Ground-state bootstrap of a circuit of four Josephson junctions on three islands

Superconducting islands 1, 2 and 3 and the ground, 0, are joined by the junctions 1–0 (area 2), 1–2 (area 0.5), 1–3 and 2–0. A junction of the default area, 1, has capacitance C and Josephson energy 0.5, in units of e²/2C. A further capacitance C joins each of 1–2 and 2–3. H = 4nᵀc⁻¹n + V, where c is the capacitance matrix in units of C, nⱼ = −i ∂/∂φⱼ counts Cooper pairs, with no cut-off, and
  V = −cos φ₁ − 0.5 cos φ₂ − 0.5 cos(φ₁ − φ₃) − 0.25 cos(φ₁ − φ₂).
Bound the ground energy E₀ on both sides.

Bounds, including derived ones, are rounded outwards (lower ones down, upper ones up). Gaps and growth factors come from the printed numbers.

Here c = [4.5, −1.5, −1; −1.5, 3.5, −1; −1, −1, 2], so the charging energy is 1.5n₁² + 2n₁n₂ + 2.5n₁n₃ + 2n₂² + 3n₂n₃ + 3.375n₃². The ground state is invariant under (φ₁, φ₂, φ₃) → (−φ₁, −φ₂, −φ₃). For an angle θ, write i[H, θ] = 2κm with [θ, m] = i, and V′ = i[m, V]. The stationarity of m sin tθ is the recursion 2κt⟨m cos tθ m⟩ = ⟨V′ sin tθ⟩ − ½κt³⟨cos tθ⟩. For instance, at t = 1:
  θ = φ₁: κ = 1.5, m = (6n₁ + 4n₂ + 5n₃)/6, V′ = (12 sin φ₁ + 4 sin φ₂ + sin(φ₁ − φ₃) + sin(φ₁ − φ₂))/12
    ⟨m cos θ m⟩ = (12 − 18⟨cos φ₁⟩ + ⟨cos φ₂⟩ + ⟨cos φ₃⟩ − 12⟨cos 2φ₁⟩ − 4⟨cos(φ₁ + φ₂)⟩ + 4⟨cos(φ₁ − φ₂)⟩ − ⟨cos(2φ₁ − φ₃)⟩ − ⟨cos(2φ₁ − φ₂)⟩)/72
  θ = φ₁ − φ₃: κ = 2.375, m = (2n₁ − 4n₂ − 17n₃)/19, V′ = (4 sin φ₁ − 4 sin φ₂ + 19 sin(φ₁ − φ₃) + 3 sin(φ₁ − φ₂))/38
    ⟨m cos θ m⟩ = (76 + 16⟨cos φ₃⟩ − 361⟨cos(φ₁ − φ₃)⟩ + 12⟨cos(φ₂ − φ₃)⟩ − 16⟨cos(2φ₁ − φ₃)⟩ + 16⟨cos(φ₁ + φ₂ − φ₃)⟩ − 16⟨cos(φ₁ − φ₂ − φ₃)⟩ − 76⟨cos(2φ₁ − 2φ₃)⟩ − 12⟨cos(2φ₁ − φ₂ − φ₃)⟩)/1444

For a real periodic F, H is the local energy ε = (H exp F)/exp F plus a positive form in the operators ∂ⱼ − ∂ⱼF. Take
  F = 0.43 cos φ₁ + 0.19 cos φ₂ + 0.17 cos(φ₁ − φ₃) + 0.16 cos(φ₁ − φ₂)
  ∂₁F = −0.43 sin φ₁ − 0.17 sin(φ₁ − φ₃) − 0.16 sin(φ₁ − φ₂)
  ∂₂F = −0.19 sin φ₂ + 0.16 sin(φ₁ − φ₂)
  ∂₃F = 0.17 sin(φ₁ − φ₃)
  ε = (−36527 − 61664 cos φ₁ − 24704 cos φ₂ − 2924 cos φ₃ + 22188 cos 2φ₁ + 13072 cos(φ₁ + φ₂) − 15400 cos(φ₁ − φ₃) − 14672 cos(φ₁ − φ₂) + 5776 cos 2φ₂ − 3264 cos(φ₂ − φ₃) + 2924 cos(2φ₁ − φ₃) + 5504 cos(2φ₁ − φ₂) − 2584 cos(φ₁ + φ₂ − φ₃) + 2584 cos(φ₁ − φ₂ − φ₃) + 4864 cos(φ₁ − 2φ₂) + 5491 cos(2φ₁ − 2φ₃) + 3264 cos(2φ₁ − φ₂ − φ₃) + 3072 cos(2φ₁ − 2φ₂))/160000
A sum of squares proves ε ≥ −0.76, so E₀ ≥ −0.76.

At level L, an operator O combines products of up to L of V's exponentials, and of up to L − 1 with one nⱼ. Every state has ⟨O†O⟩ ≥ 0, and the ground state is stationary and has ⟨O†[H, O]⟩ ≥ 0 too. The least and greatest ⟨H⟩ that they allow bound E₀, by exactly checked semidefinite duals. The gap is from the lower bound to the best trial energy, relative to the energy gained from V, −E₀ ≈ 0.473.

L | operators | lower, from ⟨O†O⟩ alone | lower | upper | gap | seconds
1 | 12 | −0.703 | −0.570 | none | 0.21 | 0.1
2 | 62 | −0.488 | −0.47337 | 0.660 | 0.0012 | 8

Trial states give E₀ ≤ −0.391 (a product state) and E₀ ≤ −0.47280 (all |nⱼ| ≤ 9). The bootstrap's upper bound can't pass about −0.018, the ground energy with n shifted by (0.5, 0.5, 0.5), whose commutators are the same. With constraints left out at level 2:

restriction | lower | distance from the best trial energy grows by
only multiples of one term's angle | −0.4749 | ×3.7
⟨O†[H, O]⟩ ≥ 0 only at level 1, stationarity kept | −0.487 | ×25
no new operator uses φ₁ | −0.505 | ×56
no new operator uses φ₁ − φ₃ | −0.4806 | ×14
no new operator uses φ₂ | −0.484 | ×20

The constraints bound other means too. The last two columns are uncertified.

mean of | certified at level 2, with ⟨H⟩ ≤ the trial energy | an optimum of ⟨O†O⟩ ≥ 0 at level 1 | product state
cos φ₁ | [0.529, 0.551] | 0.61 | 0.53
cos(φ₁ − φ₂) | [0.328, 0.353] | 0.46 | 0.16
cos(φ₁ − φ₃) | [0.201, 0.214] | 0.35 | 0.042
cos φ₂ | [0.331, 0.353] | 0.46 | 0.29
n₁² | [0.205, 0.223] | 0.19 | 0.17
n₁n₂ | [−0.0431, −0.0363] | −0.037 | 0 within 10⁻⁴
n₃² | [0.0211, 0.0240] | 0.036 | 0.0031

O = −0.4 sin φ₁ + 0.3 sin φ₂ + 0.1 sin(φ₁ − φ₃) − sin(φ₁ − φ₂) has zero mean, ⟨O[H, O]⟩ ≤ 1.23 and ⟨O²⟩ ≥ 0.792, so E₁ − E₀ ≤ 1.554 (diagonalization gives 1.412). With a flux phase of π on junction 1–2 instead, level 2 and a trial state put E₀ in [−0.37720, −0.37701], higher by at least 0.0956.